Two-dimensional H in a cavity of radius 8 and in an electric field of 0.03, odd in x: finding a lower bound with a short, complete proof

An electron moves in the xz plane at distance r from a nucleus of charge 1 fixed at the origin. An electric field of 0.03 is parallel to z. A hard wall confines it to r ≤ 8. E is the lowest level that is odd in x. In atomic units
  H = −∇²/2 + V, with V = 3z/100 − 1/r.
A large variational calculation gives a computed E, which guides the searches but is not used in the proofs. The task is to prove a lower bound without a basis set, and to find an upper bound.

The configurations are |z| ≤ r with r ≤ 8. The lowest state is unique and has no nodes beyond those that its symmetry forces, so it is χ times a function of r and z, where χ = x. As ∇²χ = 0, ∇²(χf) = χΔf, where Δf = ∇²f + 2∇χ·∇f/χ. Then
  |∇r|² = 1, |∇z|² = 1, ∇r·∇z = z/r, Δr = 3/r, Δz = 0.

The local energy of φ = χ exp(−S) is
  W = Hφ/φ = V + ΔS/2 − |∇S|²/2.
For any state ψ of this form, integration by parts gives ⟨ψ|H − W|ψ⟩ = ∫|∇ψ − ψ∇φ/φ|²/2 ≥ 0, so E ≥ inf W (Barta's inequality). Here S must be finite inside the region. It may have cusps, but no kink across a line, which would add a delta function to W. To be checked by hand, the proof must be short, so allow at most 20 terms in the numerator of W minus a constant, as one fraction in r and z. Limits are for ε → 0⁺. Proved bounds are rounded outwards.

A beam search adds simple terms to S one at a time, within that limit, with constants sized from the variational calculation. At each step it keeps up to three forms of S, judged by their gap to the computed E and the length of the numerator, and in all it tries about 55. The steps below retrace the start of the winning form, and show in hindsight that all but the last fall short of the final bound. Each new term is compared with others that are picked afterwards, from those that do clearly worse, or from the best few of those that are too long for the search.

Start with S = αr + βz + γ ln(8 − r), for which
  W = (3α − 2)/(2r) − β²/2 + 3z/100 − 3γ/(2r(8 − r)) − γ/(2(8 − r)²) − (α − γ/(8 − r))²/2 − βz(α − γ/(8 − r))/r.
A search over simple configurations finds a few that bound inf W from above.
  At r = ε, z = −ε (at the origin, along −z), εW tends to C₁ = 3α/2 − 3γ/16 − 1, which must not be negative.
  At r = 2, z = 2 (along +z), W is W₁ = −α²/2 − αβ + αγ/6 − β²/2 + βγ/6 − γ²/72 + 3α/4 − 5γ/36 − 11/25.
  At r = 6, z = −6 (along −z), W is W₂ = −α²/2 + αβ + αγ/2 − β²/2 − βγ/2 − γ²/8 + α/4 − γ/4 − 26/75.
So inf W ≤ 2W₁/5 + 3W₂/5 + 8C₁/45 = −α²/2 + αβ/5 + 11αγ/30 − β²/2 − 7βγ/30 − 29γ²/360 + 43α/60 − 43γ/180 − 632/1125, which is concave. Whatever the coefficients, that is at most −0.294.

Some candidates for a term δf, with all the coefficients optimized (computed):
  f | terms in the numerator | best δ | inf W
  rz | 14 | 0.013 | −0.276
  z²/(2 + r)² | 35 | −0.30 | −0.282
  r² | 10 | −0.033 | −0.275
The winning form has f = r², for which Δf = 8, so that S = αr + βz + γ ln(8 − r) + δr².
The winning form has two more terms, r² − z² and rz, which raise inf W to about −0.2393 (computed). But no short proof is found beyond this step, so stop here.
This step's optimum has α ≈ 0.624, β ≈ 0.107, γ ≈ −1.00 and δ ≈ −0.0329. To leave room to round the coefficients, aim for E ≥ −0.28. No short proof of that is found, so settle for E ≥ −0.29. The best bound proved along the way is E ≥ −0.28, with S = 19r/30 + z/10 − 29 ln(8 − r)/30 − r²/30, but its proof is not short enough to check by hand.

Round the coefficients to fractions one at a time, optimizing the rest again. Repeat with larger denominators, and keep the shortest proof found. With S = 16r/25 + z/10 − ln(8 − r) − r²/25,
  ∂S/∂r = 16/25 − 2r/25 + 1/(8 − r) = (153 − 32r + 2r²)/(25(8 − r))
  ∂S/∂z = 1/10
  ΔS = 48/(25r) − 8/25 + 3/(r(8 − r)) + 1/(8 − r)²
Multiply W + 0.29 by D = 5000r(8 − r)², which is positive, one part at a time:
  D(V + 0.29) = −320000 + 172800r − 28200r² + 9600rz + 1450r³ − 2400r²z + 150r³z
  DΔS/2 = 367200 − 133000r + 17600r² − 800r³
  D|∇S|²/2 = 4r(153 − 32r + 2r²)² + 20z(153 − 32r + 2r²)(8 − r) + 25r(8 − r)²
    = 95236r + 24480z − 39568r² − 8180rz + 6569r³ + 960r²z − 512r⁴ − 40r³z + 16r⁵
  N = D(W + 0.29) = 47200 − 55436r − 24480z + 28968r² + 17780rz − 5919r³ − 3360r²z + 512r⁴ + 190r³z − 16r⁵
Put r = 8 − 8v and z = 8 − 8v − 16w + 16vw, with 0 ≤ v ≤ 1 and 0 ≤ w ≤ 1. Then
  N = 32vN₁
  N₁ = 875 + 23400v + 2000w − 47120v² − 40400vw + 7936v³ + 87040v²w + 16384v⁴ − 48640v³w
    = (1 − w)(35 + 1010v + 387v² + 40v³)(5 − 6v)² + 2875w(1 − 3v + 2v²)² + 576v²(1 − v) + 250v(1 − v²) + 529v²(1 − v)² + 1440v²(1 − v)³ + 3v⁴ + 32v⁴w + 1440v⁵w
In the final forms, every term is a product of squares and of factors that are nonnegative in the allowed ranges, so W ≥ −0.29 everywhere, and E ≥ −0.29.

For an upper bound, try ψ = χP, with P equal to (8 − r) times a polynomial. With the parameters optimized (computed), a constant polynomial gives −0.1328. Add up to three more terms, one at a time, for as long as each closes at least 5% of the gap to the computed E and leaves the working short.
For the first of them, eight candidates are tried. The best, and a few of those that do clearly worse, would give:
  r²: −0.1708
  r: −0.1880
  rz²: −0.1411
  z²: −0.1409
Keep r.
The other seven are tried for the next term, and are listed in the same way:
  z: −0.1997
  r²: −0.2123
  rz: −0.1947
  r³: −0.2076
Keep r².
The other six are tried for the next term, and are listed in the same way:
  rz: −0.2167
  r²z: −0.2148
  z²: −0.2123
  z: −0.2199
  rz²: −0.2123
Keep z.

Take S = 0 and P = (47 − 13r − z + r²)(8 − r). By the variational principle E ≤ ⟨WP² + |∇P|²/2⟩/⟨P²⟩, where ⟨X⟩ is the mean of X with weight |χ|². Here
  W = V + ΔS/2 − |∇S|²/2 = 3z/100 − 1/r
  P² = 141376 − 113552r − 6016z + 38593r² + 3168rz + 64z² − 7094r³ − 638r²z − 16rz² + 743r⁴ + 58r³z + r²z² − 42r⁵ − 2r⁴z + r⁶
  |∇P|²/2 = 22865/2 + 1208z/r − 6350r − 8z²/r − 638z + 2671r²/2 + 108rz + 3z²/2 − 126r³ − 6r²z + 9r⁴/2
Averaged over directions with weight |χ|², z → 0, z² → r²/4 and z³ → 0. The radial integral has the weight r³, with r from 0 to 8. Every integrand is then a polynomial.
With the exact means, ⟨P²⟩ = 3264/5 and ⟨WP² + |∇P|²/2⟩ ≈ −143.52, which proves E ≤ −0.2198.

Together, −0.29 ≤ E ≤ −0.2198, a window of 0.0702.